Exactly solvable pieces for the SU(3) Heisenberg model on the breathing kagome lattice, J = (1/4, 1)

SU(3) spins, each with three colours, sit on the infinite breathing kagome lattice. Its 2D cell has three sites (A1 to A3), and A2(1,−1) is A2 shifted by (1,−1) cells. Each cell's six bonds form two symmetry classes:
class 1, J₁ = 1/4: A1–A2, A1–A3, A2–A3 (making triangles)
class 2, J₂ = 1: A1–A2(1,−1), A1–A3(0,−1), A2–A3(−1,0) (making triangles)
H = Σ J Pᵢⱼ counts each bond once, and Pᵢⱼ swaps two sites' colours. Bound the ground-state energy per site, e.

Decimal bounds are rounded outwards (lower ones down, upper ones up). Gaps and percentages come from the printed numbers.

Let pₖ be the mean of ⟨P⟩ over class k. The classes have 1 and 1 bonds per site, so e = (1/4)p₁ + p₂. An operator inequality on a small piece, averaged over its symmetry copies, constrains p₁ and p₂ in any state. Minimizing e under such constraints gives a lower bound. A piece's sites are numbered as listed. The sum C of all swaps within a set equals Σ (column − row) over the boxes of its Young diagram, which has at most three rows, and subsets' diagrams combine by the Littlewood–Richardson rule. Diagrams are given by row lengths, in the order of the C terms.

Single bonds allow −1 ≤ p₁, p₂ ≤ 1, so e ≥ −5/4, with the optimum p = (−1, −1).

Stars.
(a) On the three-arm star {A1, A2, A3(0,−1), A2(1,−1)}, P₁₂+P₁₃+P₁₄ = C(1…4) − C(2…4) has minimum −2, at [2,1,1] [2,1] (C = −2, 0), and next −1, at [3,1] [3] (C = 2, 3). Its bonds 1–2 (class 1) and 1–3, 1–4 (class 2) give p₁ + 2p₂ ≥ −2, which the last optimum's −3 violates.
By p₂ ≥ −1 and (a), e = (1/2)p₂ + (1/4)(p₁ + 2p₂) ≥ −1/2 − 1/2 = −1, now at p = (0, −1).

Simplices gain nothing, as p = (0, −1) still satisfies both inequalities kept for these pieces: 3p₂ ≥ −3, from equal weights on the triangle {A1, A3(0,−1), A2(1,−1)}; and 3p₁ ≥ −3, from equal weights on the triangle {A1, A2, A3}.

Pieces with weighted inner bonds gain nothing, as p = (0, −1) still satisfies all 9 inequalities kept for these pieces, which aren't listed here.

Trial states give upper bounds.
A group of n sites, antisymmetrized in n colours, has P = −1 inside. Between groups of n and m sites with s colours in common, ⟨P⟩ = s/(nm).
Colour {A1, A3(0,−1)} with 1,2 and {A2} with 3, and repeat in every cell. Then p₁ = (2 × 0 + 1/2)/3 = 1/6 and p₂ = (−1 + 2 × 0)/3 = −1/3, so e ≤ −7/24 < −0.2916.
Colour {A1, A3(0,−1), A2(1,−1)} with 1,2,3, and repeat in every cell. Then p₁ = 1/3 and p₂ = −1, so e ≤ −11/12 < −0.9166.
Random colours have e = 5/12, and the second state gains 4/3 on that.

Each row keeps the pieces above it, except in the last column. Gaps run from the exact fractions above to the −11/12 of the second state, relative to that gain.
pieces added | inequalities kept for these pieces (the strongest for each left side) | e ≥ | gap | e ≥ from these and single bonds
single bonds | 4 | −1.2500 | 25% | −1.2500
stars | 5 | −1.0000 | 6.3% | −1.0000
simplices | 2 | −1.0000 | 6.3% | −1.2500
pieces with weighted inner bonds | 9 | −1.0000 | 6.3% | −1.2500
Of the inequalities kept in all rows together, 13 aren't printed above, as no bound in the table needs them.

So −1.0000 ≤ e ≤ −0.9166. The second state leaves slack 0 in p₂ ≥ −1 and 1/3 in (a). Multiplied by 1/2 and 1/4, that is 0% and 100% of the gap of 1/12. With e ≤ −11/12, single bonds and the lettered inequalities force −0.334 ≤ p₁ ≤ 0.334; p₂ ≤ −0.833. Separable pairs have p₂ ≥ 0, so there are entangled bonds in class 2.

Varying J₁ alone also uses:
  2p₁ + 2p₂ ≥ −2, from equal weights on the four-arm star {A1, A2, A3, A3(0,−1), A2(1,−1)}
The bound is then a broken line:
J₁ | optimal p | e ≥
0 to 1 | (0, −1) | −1
1 to 2 | (−1, 0) | −J₁